Conditions for an energy difference from 2-RDM bounds: 7 electrons in 6 orbitals of the radical [NH]N=O

The radical HN₂O (SMILES [NH]N=O, with its heavy atoms numbered from the left). It lies in the xy plane. Bond lengths in Å: N1–N2 1.22; N2–O 1.20. We keep 7 electrons in 6 localized ROHF/6-31G* orbitals of the doublet, and freeze the other 16. Filled in the mean field: 1 = σ(N1–N2), 2 = π(N2–O), 3 = πz(N1–N2). Half filled: 4 = π*(N2–O). Empty: 5 = πz*(N1–N2–O), 6 = σ*(N1–N2).

H = Σ h_pq E_pq + ½ Σ (pq|rs)(E_pq E_rs − δ_qr E_ps), where E_pq = a_p†a_q + b_p†b_q, and a and b annihilate up and down electrons. Our bounds are for this finite model, defined by these rounded integrals, with h_pq = h_qp, (pq|rs) = (qp|rs) = (rs|pq) and all others zero. Repulsion integrals under 10 were replaced by their mean field. All energies are in millihartree.
h11 = −4564, h22 = −3307, h33 = −3389, h44 = −3026, h55 = −3151, h66 = −2977, h12 = −64, h14 = −73, h16 = 246, h24 = −385, h26 = 40, h35 = 299, h46 = −34
(11|11) = 864, (11|22) = 440, (11|33) = 606, (11|44) = 472, (11|55) = 574, (11|66) = 770, (22|22) = 585, (22|33) = 369, (22|44) = 538, (22|55) = 452, (22|66) = 432, (33|33) = 551, (33|44) = 392, (33|55) = 518, (33|66) = 592, (44|44) = 530, (44|55) = 460, (44|66) = 461, (55|55) = 551, (55|66) = 577, (66|66) = 766
(12|12) = 26, (13|13) = 74, (14|14) = 42, (15|15) = 32, (16|16) = 164, (24|24) = 174, (25|25) = 17, (26|26) = 23, (34|34) = 11, (35|35) = 152, (36|36) = 33, (45|45) = 20, (46|46) = 39, (56|56) = 39
(11|12) = 17, (11|14) = 57, (11|16) = −47, (11|24) = 133, (11|35) = −34, (11|46) = 38, (22|14) = −26, (22|16) = −79, (22|24) = −26, (22|26) = −14, (22|35) = −103, (22|46) = −52, (33|12) = 11, (33|14) = 35, (33|16) = 10, (33|24) = 85, (33|35) = 24, (33|46) = 33, (44|12) = −13, (44|14) = −26, (44|16) = −61, (44|35) = −79, (44|46) = −30, (55|14) = 11, (55|16) = −38, (55|24) = 67, (55|26) = −12, (55|35) = −40, (66|12) = 26, (66|14) = 62, (66|24) = 112, (66|26) = −13, (66|46) = 35
(12|14) = 29, (12|16) = 15, (12|24) = −23, (12|35) = 18, (13|15) = −21, (13|25) = 14, (13|45) = 15, (13|56) = 48, (14|16) = 33, (14|24) = −12, (14|35) = 36, (15|36) = 28, (15|45) = −11, (15|56) = −14, (16|24) = −35, (16|26) = 27, (16|35) = 120, (16|46) = 46, (23|25) = −10, (23|45) = −10, (24|26) = −29, (24|35) = −30, (24|46) = 23, (25|45) = 12, (26|35) = 23, (26|46) = 16, (35|46) = 42

Let Δ be the energy of the lowest singlet with 8 electrons less that of the lowest doublet with 7, which is the energy of attaching an electron within these orbitals. The difference of two lower bounds only estimates Δ. A rigorous window takes each lower bound against the other state's upper bound, so its width is the sum of the two gaps. Which conditions narrow it? The variational 2-RDM (two-electron reduced density matrix) lower bound, or bootstrap, is a semidefinite program. Its unknowns are the one- and two-body moments (expectation values), and it minimizes ⟨H⟩ under conditions that the true state meets. The moments that it finds, the minimizer, need not be those of any state. They can be taken real, and averaged over spin rotations and the changes of orbitals' signs that leave H unchanged. For an open shell, averaging over rotations makes the program smaller but the bound weaker. We start with the sum rules ⟨N⟩ = 7, ⟨E_pq N⟩ = 7⟨E_pq⟩ and ⟨S²⟩ = ¾ for the doublet, or ⟨N⟩ = 8, ⟨E_pq N⟩ = 8⟨E_pq⟩ and ⟨S²⟩ = 0 for the singlet, and with ⟨O†O⟩ ≥ 0 for every O that removes two electrons (the P condition), adds two (Q) or moves one (G). At each step we try further conditions, going on to larger ones, up to a limit, if none gains much. We shortlist them by their results, and from that list keep for both states the cheapest that narrows the window at least nine tenths as much as the best. Where a cost differs between the states we give the larger.

For orbital 1, say, α1 = a1†a1, β1 = b1†b1, α1′ = 1 − α1, n1 = E11, m1 = 2 − n1, S1 is its spin, and s1 and d1 project on single and double occupation. Numbers are computed in floating point unless they are called proved. Proved bounds are rounded outwards. Unproved energies and gains can be off by 1 in their last digit, as we round them so that they add up. Working uses the printed numbers, an expectation value given without working uses the unrounded moments, and a 0 may be a small number rounded.

The upper bounds come from trial states. Their main configurations are given as the number of electrons in each orbital, with their weights rounded down.
With 7 electrons, the lowest doublet eigenvector is at −15570.670, with 222100 95.8%, 220120 2.2%, 121111 0.70%, 022102 0.23%, 221011 0.14%, 211210 0.13%.
With 8 electrons, the lowest singlet eigenvector is at −15497.153, with 222200 95.7%, 220220 1.3%, 221210 1.0%, 121211 0.58%, 022202 0.22%, 222020 0.17%.
They put Δ at 73.517.

Step 1. P, Q and G leave gaps of 8.742 and 1.635. So the difference of the two lower bounds has an error of +7.107, and the window on Δ has width 10.377.

We look at the doublet. We show a few of the moments, rounded, in units of 10⁻⁴. We mostly pick ones that differ a lot from the trial state's, or that a test below depends on.
moment | meaning | trial state | minimizer
d6 | σ*(N1–N2) doubly occupied | 34 | 61
m1n6 | holes in σ(N1–N2) times electrons in σ*(N1–N2) | 189 | 269
S1·S4 | spin correlation of σ(N1–N2) and π*(N2–O) | 1 | −54
S3·S4 | spin correlation of πz(N1–N2) and π*(N2–O) | −2 | 61
S4·S5 | spin correlation of π*(N2–O) and πz*(N1–N2–O) | 1 | 76
S4·S6 | spin correlation of π*(N2–O) and σ*(N1–N2) | −3 | −54
E61² | a pair from σ(N1–N2) to σ*(N1–N2) | −984 | −1188
Against the trial state, the minimizer changes the terms of H that move no electrons by +12.86. Among the others, it saves most on moving a pair from σ(N1–N2) to σ*(N1–N2) (−3.35), then two electrons from πz(N1–N2) and π*(N2–O) to πz*(N1–N2–O) and σ*(N1–N2) (−2.63), then an electron from π(N2–O) to σ*(N1–N2) (−2.21).

To find the numbered tests, we scan thousands of simple inequalities at the minimizer, and pick a few that it breaks, favouring short ones with a large estimated gain.

(1) X = α4 + α6 − α1′ takes integer values, so X(X − 1) ≥ 0.
⟨½X(X − 1)⟩ = ⟨α1′ − α1′α4 − α1′α6 + α4α6⟩ = 87 − 75 − 79 + 36 = −31, which is impossible. The trial state gives 10.3. Mixing in 31/41.3 ≈ 75% of the trial state would repair it, so alone it can close at most that much of the gap.

(2) The spin of σ*(N1–N2) can't pair fully with σ(N1–N2), π*(N2–O) and πz*(N1–N2–O) at once. They have spin j ≤ 3/2, and its product with a spin ½ is at least −(j + 1)/2. So S6·(S1 + S4 + S5) ≥ −(5/4) s6.
⟨(5/4) s6 + S1·S6 + S4·S6 + S5·S6⟩ = (5/4)(73) + (−36) + (−54) + (−54) ≈ −53, which is impossible. The trial state gives 54. So alone it can close at most 53/107 ≈ 50% of the gap.

We look at the singlet.
moment | meaning | trial state | minimizer
m3n5 | holes in πz(N1–N2) times electrons in πz*(N1–N2–O) | 749 | 824
m4n6 | holes in π*(N2–O) times electrons in σ*(N1–N2) | 68 | 104
n5n6 | electrons in πz*(N1–N2–O) times electrons in σ*(N1–N2) | 105 | 172
E53² | a pair from πz(N1–N2) to πz*(N1–N2–O) | −2288 | −2387
E61² | a pair from σ(N1–N2) to σ*(N1–N2) | −963 | −1061
Against the trial state, the minimizer changes the terms of H that move no electrons by +2.80. Among the others, it saves most on moving a pair from σ(N1–N2) to σ*(N1–N2) (−1.60), then a pair from πz(N1–N2) to πz*(N1–N2–O) (−1.52), then two electrons from σ(N1–N2) and πz(N1–N2) to πz*(N1–N2–O) and σ*(N1–N2) (−0.74).

Erdahl's T1 condition is ⟨O†O + OO†⟩ ≥ 0 for any sum O of products of three annihilators. The three-body terms cancel. Braces limit O to some orbitals. Three sets in braces give the orbitals for each of O's three factors. Doublet or quartet limits O to that spin. We can ask that a few orbitals have a positive reduced density matrix, with only the electron numbers and spins that the other orbitals can complete. Its higher moments are new unknowns, shared with any other condition on those orbitals.
A condition's cost is its number of Lagrange multipliers: one for an equation or inequality, and r(r + 1)/2 for each spin block with r rows, which makes 2034 for P, Q and G. Its gain is the rise in the bound when we add it and solve again.
To search for good orbitals for a type of condition, we estimate the gains of many choices for one state, solve with up to three of the most promising, and list the best for that state. Other candidates may just take the orbitals of a numbered test. In all we solve with 13 conditions, and list 8.
condition | cost | doublet's gain | singlet's gain | error | width
(2) alone | 1 | 0.298 | 0.000 | +6.809 | 10.079
(1) alone | 1 | 0.523 | 0.000 | +6.584 | 9.854
quartet T1 on {1,3,4,5,6} | 55 | 0.913 | 0.000 | +6.194 | 9.464
T1 on {6}{3,4}{1,2,5} | 99 | 0.787 | 0.000 | +6.320 | 9.590
density matrix of {1,4,6} | 104 | 1.102 | 0.140 | +6.145 | 9.135
quartet T1 | 210 | 1.341 | 0.000 | +5.766 | 9.036
T1 on {1,2,4,6} | 220 | 1.157 | 0.052 | +6.002 | 9.168
density matrices of {1,4,6}, {1,5,6} and {3,4,5} | 312 | 1.578 | 0.173 | +5.702 | 8.626
We keep the density matrices of {1,4,6}, {1,5,6} and {3,4,5}, and the gaps become 7.164 and 1.462.

Step 2. The doublet has the larger gap.
moment | meaning | trial state | minimizer
n5 | electrons in πz*(N1–N2–O) | 603 | 737
m1n6 | holes in σ(N1–N2) times electrons in σ*(N1–N2) | 189 | 241
m2n5 | holes in π(N2–O) times electrons in πz*(N1–N2–O) | 38 | 172
n5n6 | electrons in πz*(N1–N2–O) times electrons in σ*(N1–N2) | 102 | 194
E53E64 | electrons from πz(N1–N2) to πz*(N1–N2–O) and from π*(N2–O) to σ*(N1–N2) | −526 | −821

T2 is like T1, but for products of a creator followed by two annihilators. The negative eigenvalues of the whole T1 matrix, over spin orbitals, add up to −670 in those units, with most weight on products of the orbitals 136 (14%), 256 (9%), 445 (8%) and 146 (8%). Those of T2 add up to −3385, led by 5†16 (4%), 1†25 (3%), 6†36 (3%) and 6†56 (3%).

(3) This tests the amplitude for moving two electrons from σ(N1–N2) and π*(N2–O) to πz*(N1–N2–O) with the T2 operators u = b5†a1a6, v = b6†a3a6 and w = b4†a5a6, writing (u,v) for ⟨u†v + vu†⟩.
(u,u) = ⟨α1β5′α6 + α1′β5α6′⟩ = ⟨α6 + α1′β5 − α1′α6 − β5α6⟩ = 101 + 41 − 73 − 63 = 6
(v,v) = ⟨α3α6β6′ + α3′α6′β6⟩ = ⟨α6 − α3′α6 + α3′β6 − α6β6⟩ = 101 − 35 + 53 − 57 = 62
(w,w) = ⟨β4′α5α6 + β4α5′α6′⟩ = ⟨β4 − β4α5 − β4α6 + α5α6⟩ = 5006 − 183 − 57 + 34 = 4800
(u,v) = ⟨−a1†b6†b5a3⟩ = 16
(u,w) = ⟨−a5†b5†b4a1⟩ = −136
(v,w) = ⟨−a5†b6†b4a3⟩ = 232
For O = 20u − 8v + w, (O,O) = 400(6) + 64(62) + 4800 − 320(16) + 40(−136) − 16(232) = −3104, which is impossible. The trial state gives 9123. So alone it can close at most 3104/12227 ≈ 25% of the gap.

T2′ extends T2 by letting each of its two squares add its own single annihilators, on any of the same orbitals, to O.
We solve with 17 conditions, and list 9.
condition | cost | doublet's gain | singlet's gain | error | width
(3) alone | 1 | 0.063 | 0.000 | +5.639 | 8.563
T1 on {4}{3,5}{1,2,4,6} | 126 | 0.452 | 0.000 | +5.250 | 8.174
quartet T1 | 210 | 0.362 | 0.000 | +5.340 | 8.264
T2 on {4,5,6}†{6}{1,3,5} | 216 | 0.100 | 0.000 | +5.602 | 8.526
quartet T2 on {1,2,4,6} | 300 | 0.536 | 0.012 | +5.178 | 8.078
density matrices of {1,2,6}, {2,3,4} and {2,4,6} | 312 | 0.495 | 0.054 | +5.261 | 8.077
T1 on {1,2,3,4,6} | 875 | 0.725 | 0.033 | +5.010 | 7.868
T1 on {2,4,6}{3,4,5}{1,2,4,6} | 981 | 1.602 | 0.196 | +4.296 | 6.828
T2′ on {2,3,5}†{4,6}{1,2,4} | 1155 | 0.467 | 0.018 | +5.253 | 8.141
We keep T1 on {2,4,6}{3,4,5}{1,2,4,6}, and the gaps become 5.562 and 1.266.

Step 3. The doublet has the larger gap.
moment | meaning | trial state | minimizer
n5 | electrons in πz*(N1–N2–O) | 603 | 708
m1m3 | holes in σ(N1–N2) times holes in πz(N1–N2) | 91 | 136
m1n6 | holes in σ(N1–N2) times electrons in σ*(N1–N2) | 189 | 233
m2n5 | holes in π(N2–O) times electrons in πz*(N1–N2–O) | 38 | 136
E61² | a pair from σ(N1–N2) to σ*(N1–N2) | −984 | −1083

(4) This tests the amplitude for moving two electrons from πz(N1–N2) and πz*(N1–N2–O) to σ(N1–N2) and σ*(N1–N2) with the T2 operators u = b3†a1a6, v = b1†a1a5 and w = b5†a1a4.
(u,u) = ⟨α1β3′α6 + α1′β3α6′⟩ = ⟨α1′ − α1′β3′ − α1′α6 + β3′α6⟩ = 82 − 46 − 72 + 45 = 9
(v,v) = ⟨α1β1′α5 + α1′β1α5′⟩ = ⟨α1′ − α1′β1′ − α1′α5 + β1′α5⟩ = 82 − 37 − 31 + 42 = 56
(w,w) = ⟨α1α4β5′ + α1′α4′β5⟩ = ⟨α4 − α1′α4 + α1′β5 − α4β5⟩ = 5004 − 48 + 42 − 177 = 4821
(u,v) = ⟨−a6†b1†b3a5⟩ = 20
(u,w) = ⟨−a6†b5†b3a4⟩ = 159
(v,w) = ⟨−a5†b5†b1a4⟩ = −138
For O = 20u − 8v − w, (O,O) = 400(9) + 64(56) + 4821 − 320(20) − 40(159) + 16(−138) = −2963, which is impossible. The trial state gives 3508. So alone it can close at most 2963/6471 ≈ 46% of the gap.

We solve with 16 conditions, and list 10.
condition | cost | doublet's gain | singlet's gain | error | width
(4) alone | 1 | 0.099 | 0.000 | +4.197 | 6.729
T2 on {1,2} | 39 | 0.000 | 0.000 | +4.296 | 6.828
quartet T1 | 210 | 0.109 | 0.000 | +4.187 | 6.719
T2 on {1,3,5}†{1}{4,5,6} | 216 | 0.144 | 0.000 | +4.152 | 6.684
quartet T2 on {1,2,4,6} | 300 | 0.345 | 0.013 | +3.964 | 6.470
density matrices of {1,2,6}, {1,3,5}, {2,4,5} and {2,4,6} | 416 | 0.443 | 0.063 | +3.916 | 6.322
quartet T2 on {1,3,4,5,6} | 1275 | 0.813 | 0.437 | +3.920 | 5.578
density matrices of {1,2,4,6} and {1,3,5,6} | 1692 | 2.770 | 0.712 | +2.238 | 3.346
all of T1 | 2695 | 1.808 | 0.489 | +2.977 | 4.531
quartet T2 on {1,3,4,5,6}†{1,3,4,5,6}{2,3,4,5,6} | 2850 | 1.132 | 0.664 | +3.828 | 5.032
We keep the density matrices of {1,2,4,6} and {1,3,5,6}, and the gaps become 2.792 and 0.554.

Step 4. The doublet has the larger gap.
moment | meaning | trial state | minimizer
n5 | electrons in πz*(N1–N2–O) | 603 | 662
m2n5 | holes in π(N2–O) times electrons in πz*(N1–N2–O) | 38 | 97
S4·S6 | spin correlation of π*(N2–O) and σ*(N1–N2) | −3 | −23
E53² | a pair from πz(N1–N2) to πz*(N1–N2–O) | −2976 | −3052
E61² | a pair from σ(N1–N2) to σ*(N1–N2) | −984 | −1039

We solve with 9 conditions, and list 5.
condition | cost | doublet's gain | singlet's gain | error | width
quartet T2 on {1,2,3,4} | 300 | 0.000 | 0.000 | +2.238 | 3.346
density matrices of {1,2,3}, {1,2,5}, {1,3,4} and {2,3,5} | 416 | 0.030 | 0.001 | +2.209 | 3.315
T2 on {2,3,5} | 423 | 0.003 | 0.000 | +2.235 | 3.343
all of T1 | 2695 | 0.709 | 0.144 | +1.673 | 2.493
quartet T2 | 4095 | 0.409 | 0.196 | +2.025 | 2.741
We keep all of T1, and the gaps become 2.083 and 0.410.

In one more step we find no promising test that differs much from the earlier ones. We solve with 7 conditions, but the one that we would keep narrows the window by only 1%. We stop without it.

For comparison, P, Q and G would leave 3.798 and 0.801 with all of T1 at a cost of 2695, or 0.298 and 0.056 with all of T2′ at a cost of 30201.

For the member of the multiplet with Sz = S, which S₊ annihilates, instead of the average over rotations, P, Q and G alone would cost 5772 and leave an energy gap of 3.974 for the doublet.

For the conditions that we kept, the Lagrange multipliers write H as a constant plus terms with nonnegative expectation values (a sum-of-squares certificate, too long to print). Rounding them and the trial states, checking in exact arithmetic and rounding the result outwards proves −15572.753 ≤ E(doublet) ≤ −15570.669 and −15497.564 ≤ E(singlet) ≤ −15497.153.
So 73.105 ≤ Δ ≤ 75.600.